A particle in a wavy disc with the harmonics 1, 2 and 6

A hard wall follows (ρ cos t, ρ sin t), with ρ = 1 + 0.2 cos t + 0.15 cos 2t + 0.05 cos 6t. Bound the lowest eigenvalue λ of the continuum −∇² inside.

Bounds, including those on the sums u and v, are rounded outwards (lower ones down, upper ones up). Percentages come from the printed bounds.

The area is 1.0325π, so Faber–Krahn gives λ ≥ 5.601. In polar coordinates, these two sums solve −∇²ψ = k²ψ exactly, for k = 2.38 and 2.48:

u = J₀(2.38r) + 0.46 J₁(2.38r) cos θ + 0.48 J₂(2.38r) cos 2θ − 0.05 J₃(2.38r) cos 3θ − 0.33 J₄(2.38r) cos 4θ − 1.6 J₅(2.38r) cos 5θ + 25 J₆(2.38r) cos 6θ − 56 J₇(2.38r) cos 7θ
v = J₀(2.48r) + 0.53 J₁(2.48r) cos θ + 0.56 J₂(2.48r) cos 2θ + 0.03 J₃(2.48r) cos 3θ − 0.79 J₄(2.48r) cos 4θ − 0.24 J₅(2.48r) cos 5θ + 18 J₆(2.48r) cos 6θ − 40 J₇(2.48r) cos 7θ

Along the part of the wall that symmetry doesn't repeat, with each term rounded to four decimals and left out if that gives zero:

t | r | u on the wall | v on the wall
0° | 1.400 | −0.3511 + 0.0954 + 0.2283 − 0.0182 − 0.0591 − 0.1060 + 0.4942 − 0.2778 = 0.0057 | −0.3761 + 0.0790 + 0.2587 + 0.0115 − 0.1581 − 0.0187 + 0.4394 − 0.2566 = −0.0209
15° | 1.323 | −0.3063 + 0.1252 + 0.2017 − 0.0118 − 0.0252 − 0.0218 + 0.0503 = 0.0121 | −0.3401 + 0.1169 + 0.2324 + 0.0075 − 0.0677 − 0.0039 + 0.0466 = −0.0083
30° | 1.198 | −0.2058 + 0.1563 + 0.1154 + 0.0186 + 0.0481 − 0.2170 + 0.0891 = 0.0047 | −0.2503 + 0.1605 + 0.1360 + 0.0507 + 0.0086 − 0.1949 + 0.0830 = −0.0064
45° | 1.141 | −0.1497 + 0.1420 + 0.0091 + 0.0320 + 0.0318 − 0.0531 = 0.0121 | −0.1975 + 0.1497 − 0.0059 + 0.0872 + 0.0057 − 0.0495 = −0.0103
60° | 1.075 | −0.0770 + 0.1109 − 0.1089 + 0.0114 + 0.0131 − 0.0173 + 0.1200 − 0.0253 = 0.0269 | −0.1273 + 0.1197 − 0.1305 − 0.0074 + 0.0360 − 0.0031 + 0.1084 − 0.0237 = −0.0279
75° | 0.922 | 0.1137 + 0.0663 − 0.1637 + 0.0057 − 0.0078 − 0.0167 + 0.0176 = 0.0151 | 0.0630 + 0.0744 − 0.1995 − 0.0038 − 0.0215 − 0.0030 + 0.0166 = −0.0738
90° | 0.800 | 0.2795 − 0.1588 − 0.0094 − 0.0227 = 0.0886 | 0.2331 − 0.1956 − 0.0261 − 0.0207 = −0.0093
105° | 0.818 | 0.2542 − 0.0690 − 0.1417 − 0.0043 − 0.0051 + 0.0096 − 0.0079 = 0.0358 | 0.2069 − 0.0788 − 0.1743 + 0.0028 − 0.0141 + 0.0017 − 0.0075 = −0.0633
120° | 0.875 | 0.1766 − 0.1311 − 0.0890 − 0.0071 + 0.0065 + 0.0068 + 0.0378 + 0.0064 = 0.0069 | 0.1271 − 0.1484 − 0.1089 + 0.0047 + 0.0179 + 0.0012 + 0.0344 + 0.0061 = −0.0659
135° | 0.859 | 0.1989 − 0.1866 − 0.0048 + 0.0121 − 0.0088 + 0.0080 = 0.0188 | 0.1500 − 0.2118 + 0.0032 + 0.0336 − 0.0016 + 0.0075 = −0.0191
150° | 0.852 | 0.2082 − 0.2290 + 0.0861 + 0.0059 − 0.0104 − 0.0325 − 0.0093 = 0.0190 | 0.1595 − 0.2602 + 0.1056 + 0.0163 − 0.0019 − 0.0296 − 0.0088 = −0.0191
165° | 0.937 | 0.0941 − 0.2451 + 0.1666 + 0.0059 − 0.0082 + 0.0048 − 0.0053 = 0.0128 | 0.0431 − 0.2742 + 0.2027 − 0.0039 − 0.0227 + 0.0009 − 0.0049 = −0.0590
180° | 1.000 | 0.0130 − 0.2412 + 0.2053 + 0.0097 − 0.0206 + 0.0250 + 0.0803 + 0.0314 = 0.1029 | −0.0384 − 0.2660 + 0.2482 − 0.0064 − 0.0567 + 0.0045 + 0.0727 + 0.0295 = −0.0126

A fine grid with a bound on the second derivative proves u ≥ 0.0020 and v ≤ −0.0063 on the whole wall. As v(0) = 1, a nodal domain of v lies inside, so λ ≤ 2.48² = 6.1504. If u were negative somewhere inside, that nodal domain would have the level 2.38², and so by Faber–Krahn an area of at least 1.020π. For r ≤ 0.15, |Jₘ(x)| ≤ (x/2)ᵐ/m! gives u ≥ J₀(0.357) − 0.090 > 0. The remaining area 1.01π is too small. So u is positive, and by Barta λ ≥ 2.38² = 5.6644. Linear programs for the coefficients, which must leave a margin for the gaps in the grid, give:

highest order | lower | upper | gap/upper | time
0 | 2.95 | 9.24 | 68% | 0.2 s
1 | 3.91 | 9.04 | 57% | 0.3 s
2 | 5.16 | 6.49 | 20% | 0.3 s
4 | 5.26 | 6.46 | 19% | 0.4 s
7 | 5.70 | 6.08 | 6.3% | 0.7 s
11 | 5.79 | 5.99 | 3.3% | 1.0 s
17 | 5.83 | 5.96 | 2.2% | 1.3 s

The best lower bound, 5.83, beats Faber–Krahn by 4.1%.